The third electron miniband of an InGaAs-based superlattice with six layers in 27 nm

At zero in-plane momentum, an electron's envelope u(z) has H = −(d/dz) p (d/dz) + V, with p = (38.1/m) meV nm² for a relative mass m. These model layers repeat without end:

layer | material | d (nm) | V (meV) | m
1 | In0.52Al0.48As | 2 | 520 | 0.075
2 | In0.53Ga0.47As | 7 | 0 | 0.043
3 | In0.52Al0.48As | 1 | 520 | 0.075
4 | In0.53Ga0.47As | 7 | 0 | 0.043
5 | In0.52Al0.48As | 2 | 520 | 0.075
6 | In0.53Ga0.47As | 8 | 0 | 0.043

Enclose miniband 3 for all Bloch vectors, in meV.

All bounds are rounded outwards (lower ones down, upper ones up). Widths, gaps and percentages come from the printed bounds.

A free (Neumann) cut lets u jump, so it can only lower the levels. A hard (Dirichlet) one forces u = 0, and can only raise them. Neither leaves any dependence on the Bloch vector. Cutting all six interfaces leaves boxes with levels V + p(jπ/d)², from j = 0 if free and j = 1 if hard. Here p ≈ 508.0, 886.0, 508.0, 886.0, 508.0, 886.0 and pπ²/d² ≈ 1253, 178.5, 5014, 178.5, 1253, 136.6. Rounded outwards, the free levels start 0, 0, 0, 136 and the hard ones 137, 179, 179, 547.

Cutting through the middles of layers 1, 3 and 5 leaves three wells.

between layers | lowest free levels ≥ | lowest hard levels ≤
1 and 3 | 57.0, 263.6 | 105.9, 431.9
3 and 5 | 57.0, 263.6 | 105.9, 431.9
5 and 1 | 56.8, 234.6 | 77.9, 317.8

Sorted, these put miniband 3 in [57.0, 105.9] and miniband 4 above 234.6, which proves a gap between them.

Each level is certified by a count. A layer's solution with end values u and w gives ⟨H − E⟩ = a(u² + w²) − 2buw, where q = √(|E − V|/p), a = pq cot qd and b = pq/sin qd (hyperbolic if E < V). Adding these forms gives an exact Schur complement, a cyclic matrix in which neighbouring interfaces couple by −b (the last by +b if u is antiperiodic). So the levels below E number Σ ⌊qd/π⌋, over layers with E > V, plus that matrix's negative pivots (Wittrick–Williams).

By Floquet theory the bottom of miniband 3 is the third periodic level. At E = 95.8, with p and q unrounded in the later columns:

layer | E − V | q | qd | a | b
1 | −424.2 | 0.9138 | 1.828 | 488.86 | 153.25
2 | 95.8 | 0.3288 | 2.302 | −261.22 | 391.30
3 | −424.2 | 0.9138 | 0.914 | 642.11 | 443.63
4 | 95.8 | 0.3288 | 2.302 | −261.22 | 391.30
5 | −424.2 | 0.9138 | 1.828 | 488.86 | 153.25
6 | 95.8 | 0.3288 | 2.631 | −519.57 | 595.68

From the interface before layer 1, the diagonal is −30.71, 227.64, 380.89, 380.89, 227.64, −30.71 and the corner entry −595.68. These rounded entries have pivots −30.7, 992, 227, −488, 542, 10.0, of the same signs as the exact ones, so the count is 0 + 2 = 2 and the bottom is above 95.8.

The top of miniband 3 is the third antiperiodic level. At E = 100:

layer | E − V | q | qd | a | b
1 | −420 | 0.9093 | 1.819 | 486.89 | 153.95
2 | 100 | 0.3359 | 2.352 | −294.96 | 419.06
3 | −420 | 0.9093 | 0.909 | 640.84 | 444.21
4 | 100 | 0.3359 | 2.352 | −294.96 | 419.06
5 | −420 | 0.9093 | 1.819 | 486.89 | 153.95
6 | 100 | 0.3359 | 2.688 | −609.96 | 678.71

From the interface before layer 1, the diagonal is −123.07, 191.93, 345.88, 345.88, 191.93, −123.07 and the corner entry 678.71. These rounded entries have pivots −123, 385, −111, 2126, 109, −42.7, of the same signs as the exact ones, so the count is 0 + 3 = 3 and the top is below 100.

Bisecting on the same count gives the levels for each choice of cut:

cut at | bottom ≥ | top ≤ | excess over the last row's width | time
every interface | 0 | 179 | 4213% | –
every barrier | 57.0 | 105.9 | 1078% | 0.4 s
middle of layer 1 only | 93.08 | 102.20 | 120% | 83 ms on average
middle of layer 2 only | 84 | 250 | 3900% | –
middle of layer 3 only | 72.0 | 100.0 | 575% | –
middle of layer 4 only | 84 | 250 | 3900% | –
middle of layer 5 only | 93.08 | 102.20 | 120% | –
middle of layer 6 only | 72 | 250 | 4189% | –
no cut | 95.82 | 99.97 | – | 72 ms

With no cut, the bottom is also at most 95.83 and the top at least 99.96, so the width lies in [4.13, 4.15]. Miniband 2 ends in [72.09, 72.10], so the gap below lies in [23.72, 23.74]. Miniband 4 starts in [249.29, 249.30], so the gap above lies in [149.32, 149.34].